Bose–Hubbard model on the face-centred cubic lattice at fixed chemical potential: moment bootstrap

Each site of the infinite face-centred cubic lattice holds any number of bosons, n = b†b. A site has 12 neighbours.
H = −Σ_⟨ij⟩ (b_i†b_j + h.c.) + 20 Σ n_i(n_i − 1) − 14 Σ n_i.
Bound e, the lowest energy per site over all particle numbers.

Bounds and proved ranges are rounded outwards (lower ends down, upper ends up). Gaps come from the rounded bounds.

For a first lower bound, dropping (b_i − b_j)†(b_i − b_j) ≥ 0 from every bond leaves 20n(n − 1) − 26n on each site. For n = 0, 1, 2, … this convex function starts 0, −26, −12, 42, so e ≥ −26.

Trial states give the upper bounds −15.86 from a mean-field product with ⟨n⟩ = 1.01 and |⟨b⟩| = 0.76; −15.90 from a product of clusters of 4 sites.

The bootstrap works with the moments of a large periodic lattice's ground state, which stays a ground state when averaged over the space group, complex conjugation and the global phase. Let 1 be a neighbour of site 0, and average over the choices. Then
e = −14⟨n⟩ + 20⟨b†²b²⟩ − 12⟨b₀†b₁⟩.
Minimizing this under constraints that the ground state obeys gives a lower bound. For any operators O, the matrix ⟨O†O′⟩ is positive (positivity), and ⟨[H, O]⟩ = 0 (stationarity). As no O can lower the energy, the matrix G(O, O′) = ½⟨O†[H, O′] + O′†[H, O]⟩ is positive too (stability). For example,
G(b, b) = 14⟨n⟩ − 40⟨b†²b²⟩ + 12⟨b₀†b₁⟩
G(b†, b†) = −14 + 66⟨n⟩ + 40⟨b†²b²⟩ − 12⟨b₀†b₁⟩
G(n, n) = 12⟨b₀†b₁⟩
G(b², b²) = −12⟨b†²b²⟩ − 80⟨b†³b³⟩ + 24⟨b₀†²b₀b₁⟩
G(b†b², b†b²) = −26⟨b†²b²⟩ − 106⟨b†³b³⟩ − 40⟨b†⁴b⁴⟩ + 24⟨b₀†²b₀b₁⟩ + 12⟨b₀†³b₀²b₁⟩
G(b†², b†²) = 24 + 528⟨n⟩ + 492⟨b†²b²⟩ + 80⟨b†³b³⟩ − 48⟨b₀†b₁⟩ − 24⟨b₀†²b₀b₁⟩
G(b, b†b²) = −26⟨b†²b²⟩ − 40⟨b†³b³⟩ + 12⟨b₀†²b₀b₁⟩

The first rung is positivity for the operators 1, b₀², b₀³, and b, b† and n on site 0 and its 12 neighbours. Later rungs add stationarity and stability, which grow with the moments in use, and these groups of operators with their adjoints (not counting any that the first rung has):
hops (24 operators): b_i†b_j, n_j on bonds at site 0
cubics (122 operators): b_i, n_i b_i, n_i b_j, b_i†b_j² on the hops' bonds
pairs (49 operators): b_i², b_i b_j there
quartics (73 operators): b_i†²b_i², b_i†²b_i b_j, n_i n_j there
integers: ⟨O†(n₀ − m)(n₀ − m − 1)O′⟩ is positive, for m = 0…3 and O of degree 2 or less
Each dual certificate is checked in interval arithmetic. Its residual is controlled by a priori bounds ⟨b†ᵏbᵏ⟩ ≤ 1.7, 1.1, 0.52, 0.36, … for k = 1, 2, …, which follow from G(bᵏ, bᵏ) ≥ 0.

Each row keeps the earlier constraints. Where there was a choice, the first column shows the gap that each candidate would leave, and the best was taken. Gaps to −15.90 are relative to the size of the best trial state's hopping energy, which is 7.02.
gap if added | added | moments | largest matrix | e ≥ | gap | seconds (other candidates excluded)
– | first rung | 11 | 14 | −26.46 | 150% | 0.04
– | stationarity and stability | 19 | 14 | −26.46 | 150% | 0.05
hops 27%, cubics 26%, pairs 150%, quartics 102%, integers 145%* | cubics | 88 | 74 | −17.70 | 26% | 0.3
hops 16%, pairs 24%, quartics 16%, integers 18% | hops | 155 | 74 | −17.04 | 16% | 0.6
pairs 16%, quartics 10%, integers 16%* | quartics | 913 | 111 | −16.60 | 10% | 23
pairs 10%, integers 10% | integers | 913 | 111 | −16.60 | 10% | 27
– | pairs | 913 | 111 | −16.59 | 9.8% | 28
The last rung has 40 stationarity equations. Its gap is 22% without stability, 16%* without quartics, 15% without hops, 12% without cubics, 10% without integers, 10% without pairs and still 9.8% without stationarity. An asterisk means that the solver stalled short of the optimum, and the entry is the best that was certified with those constraints or some of them.

Some optimal moments of the first and last rungs follow. They are uncertified, and quantities at an optimum use their unrounded values. Extremizing a moment on the last rung, with the energy held below the best trial state's, proves a range for it. A dash marks a first-rung moment that isn't in e, or a range that wasn't calculated.
moment | first rung | last rung | proved range
⟨n⟩ | 1.15 | 1.00 | 0.92 to 1.09
⟨b†²b²⟩ | 0.17 | 0.23 | 0.10 to 0.33
⟨b₀†b₁⟩ | 1.15 | 0.60 | 0.36 to 0.69
⟨n₀n₁⟩ | – | 0.987 | –
⟨b†³b³⟩ | – | 0.016 | –
At the last optimum, G(b, b†b²)² ≤ G(b, b) G(b†b², b†b²) reads 2.26² ≤ 11.9 × 1.66. The bounds leave open whether the density is exactly 1. Maximizing e under the same constraints, with no trial state, gives e ≤ −12.51. In all, −16.59 ≤ e ≤ −15.90. Fitted to the last rung's moments, the operator A ≈ b₀ + 2.6n₀b₀ − 0.12 Σ_j b_j + 0.02n₀ Σ_j b_j − 0.19 Σ_j n_j b_j has ⟨A†A⟩ = 0.00019 before rounding, against 1.0 for its first term alone, so its square is a nearly tight constraint.

With stationarity, stability, cubics, hops and quartics added, at other chemical potentials:
coefficient of Σ n | e ≥ | trial state's e | ⟨n⟩
6 | −1.34 | −1.12 | 0.27 to 0.47
−4 | −7.59 | −6.94 | 0.66 to 0.92
−24 | −27.74 | −27.03 | 1.10 to 1.38
−34 | −41.62 | −40.65 | 1.36 to 1.66